Is there a complete gap above band 4 of a simple cubic lattice with space group Pn3̄m?

An atom in the infinite continuum has H = −∇² + V with

V = −4 cos x cos y cos z + 2 (cos 2x sin y sin z + cyclic).

Lengths are in units of a/2π and energies of (2πħ/a)²/2m, for a cube of side a. Reciprocal vectors G = (h, j, l) have integer entries, and |G|² = h² + j² + l². Bound Δ = min E₅(k) − max E₄(k), over the whole Brillouin zone of the primitive cell. “+ cyclic” adds the two images, under x → y → z → x, of all the terms before it in its sum.

Bounds are rounded outwards (lower ones down, upper ones up), and squared distances are rounded up. Percentages and bounds on Δ come from the printed numbers, unless marked “before rounding” or “by slope”.

Term by term V ≥ −(4×1 + 2×3) = −10, and subdividing the cell proves V ≥ v = −6.01. Treated as separate oscillators (uncertified), the wells give Δ ≈ 1.4.

well at (in units of π) | per primitive cell | V | curvatures κ | quanta √(2κ) | lowest level
(1/2, 1/2, 1/2) | 2 | −6.00 | 12.0, 12.0, 12.0 | 4.90, 4.90, 4.90 | 1.35
(0, 0, 0) | 4 | −4.00 | 2.00, 2.00, 8.00 | 2.00, 2.00, 4.00 | 0

Symmetry and time reversal leave 1/48 of the zone, a tetrahedron with corners Γ = (0, 0, 0), X = (1/2, 0, 0), M = (1/2, 1/2, 0) and R = (1/2, 1/2, 1/2), where |k|² ≤ 3/4. Plane waves up to a cutoff give upper bounds. On the rest H(k) ≥ d(G) = (|G| − |k|max)² − 6.01. If every d exceeds 0.3, subtracting Σ V|G⟩⟨G|V/(d − 0.3) over them (Schur) gives a lower matrix, whose levels below 0.3 are lower bounds at every k. Where a coarse search puts the edges, the two matrices give:

G² up to | waves | least d | E₄ at X | E₅ at Γ
3 | 27 | (√4 − 0.866)² − 6.01 ≈ −4.7 | ≤ 0.024, no lower bound | ≤ 0.678, no lower bound
6 | 81 | (√8 − 0.866)² − 6.01 ≈ −2.2 | ≤ −0.302, no lower bound | ≤ 0.207, no lower bound
10 | 147 | (√11 − 0.866)² − 6.01 ≈ −0.004 | ≤ −0.378, no lower bound | ≤ 0.024, no lower bound
16 | 257 | (√17 − 0.866)² − 6.01 ≈ 4.6 | [−0.417, −0.403] | [−0.158, −0.076]
22 | 461 | (√24 − 0.866)² − 6.01 ≈ 10.3 | [−0.40787, −0.40704] | [−0.1027, −0.0979]

With 461 waves, the symmetry points and corners show that Δ ≤ −0.106 + 0.408 = 0.302:

k | levels for V = 0 | lower bands, roughly | E₄ | E₅
Γ | 0, 1 (×6) | −0.88, −0.41, −0.41 | [−0.412, −0.411] | [−0.103, −0.097]
X | 1/4 (×2), 5/4 (×8) | −0.71, −0.71, −0.41 | [−0.408, −0.407] | [0.082, 0.089]
M | 1/2 (×4), 3/2 (×8) | −0.59, −0.59, −0.57 | [−0.567, −0.565] | [0.124, 0.132]
R | 3/4 (×8) | −0.58, −0.55, −0.55 | [−0.552, −0.550] | [−0.116, −0.106]

In between, use that H(k) − |k|² is affine in k. Cut the domain into eight cells and freeze the four lowest states of each centre. Their top Ritz value is at least E₄ and convex in k, so the corners prove E₄ ≤ −0.314:

corners (worst 6 cells) | top Ritz value there
(1/4, 1/4, 1/4), X, (1/2, 1/4, 0), (1/2, 1/4, 1/4) | −0.420, −0.314, −0.413, −0.458
Γ, (1/4, 0, 0), (1/4, 1/4, 0), (1/4, 1/4, 1/4) | −0.315, −0.357, −0.383, −0.410
(1/4, 0, 0), X, (1/4, 1/4, 0), (1/4, 1/4, 1/4) | −0.365, −0.319, −0.394, −0.409
(1/4, 1/4, 0), X, (1/2, 1/4, 0), (3/8, 1/8, 1/8) | −0.396, −0.336, −0.428, −0.411
(1/4, 1/4, 0), (1/2, 1/4, 0), M, (1/4, 1/4, 1/4) | −0.386, −0.434, −0.480, −0.376
(1/4, 1/4, 1/4), (1/2, 1/4, 0), M, (1/2, 1/4, 1/4) | −0.382, −0.436, −0.483, −0.443

For E₅, cut the domain afresh, and in each cell add to the lower matrix a large multiple of the projector on the centre's four lowest states. That has rank four, so the least eigenvalue μ is still at most E₅. For any point c, μ − |k − c|² is concave in k, so its least value at the corners bounds the whole cell. With rounded entries this gives E₅ ≥ −0.142:

corners (worst 6 cells) | μ there | c | squared distance to c | least difference
(3/8, 3/8, 3/8), (1/2, 1/4, 1/4), (1/2, 1/2, 1/4), R | −0.073, −0.017, −0.056, −0.142 | R | 0.047, 0.125, 0.063, 0 | −0.142
Γ, (1/4, 0, 0), (1/4, 1/4, 0), (1/8, 1/8, 1/8) | −0.134, −0.044, 0.015, −0.049 | Γ | 0, 0.063, 0.125, 0.047 | −0.134
(1/4, 1/4, 1/4), (1/2, 1/4, 1/4), (1/2, 1/2, 1/4), (3/8, 3/8, 3/8) | 0.003, −0.014, −0.063, −0.072 | (0.43, 0.43, 0.32) | 0.070, 0.043, 0.015, 0.010 | −0.082
(1/4, 1/4, 1/4), (1/2, 1/4, 1/4), M, (1/2, 1/2, 1/4) | −0.019, −0.024, 0.099, −0.049 | (0.4, 0.4, 0.25) | 0.045, 0.033, 0.083, 0.020 | −0.069
(1/8, 1/8, 1/8), (1/4, 0, 0), (1/4, 1/4, 0), (1/4, 1/4, 1/4) | −0.043, −0.060, 0.014, 0.005 | (0.25, 0.06, 0.06) | 0.025, 0.008, 0.040, 0.073 | −0.068
(1/4, 0, 0), X, (1/4, 1/4, 0), (1/4, 1/4, 1/4) | −0.045, 0.058, 0.014, −0.009 | (0.25, 0.09, 0.09) | 0.017, 0.079, 0.034, 0.052 | −0.062

Conversely, E₄ ≥ −0.40787 at X and E₅ ≤ −0.106 at R, so Δ ≤ 0.30187. The slack is the distance to that, as a share of its size. Now bisect the worst cell repeatedly, each half keeping its parent's bound if that is better. Here the corner values and distances aren't rounded. For comparison, the last column uses only that √(E + 6.01) has slope at most 1 in k, with at least as many cells.

cells | max E₄ ≤ | min E₅ ≥ | Δ ≥ | slack | time | Δ ≥, by slope
1 + 1 | −0.119 | −0.371 | −0.252 | 183% | 0.2 s | −4.012
8 + 8 | −0.314 | −0.142 | 0.172 | 43% | 2.0 s | −1.884
40 + 40 | −0.388 | −0.116 | 0.272 | 9.9% | 11 s | −0.953
200 + 40 | −0.405 | −0.116 | 0.289 | 4.3% | 18 s | −0.402

So 0.289 ≤ Δ ≤ 0.30187, and the gap is complete. Before rounding, the cutoff's uncertainty in the two levels behind the upper bound makes up 86% of this interval. The cells that could still hold the edges are too spread out to locate them. The oscillator estimate is about 4.6 to 4.8 times the gap.

The same proof at other depths gives:

V scaled by | max E₄ | min E₅ | Δ
0.25 | [0.946, 0.947] | [0.794, 0.795] | [−0.153, −0.151]
0.5 | [0.555, 0.557] | [0.659, 0.665] | [0.102, 0.110]
0.75 | [0.099, 0.101] | [0.350, 0.353] | [0.249, 0.254]
1 | [−0.40787, −0.405] | [−0.116, −0.106] | [0.289, 0.30187]

The gap opens between 0.25 and 0.5 times this depth.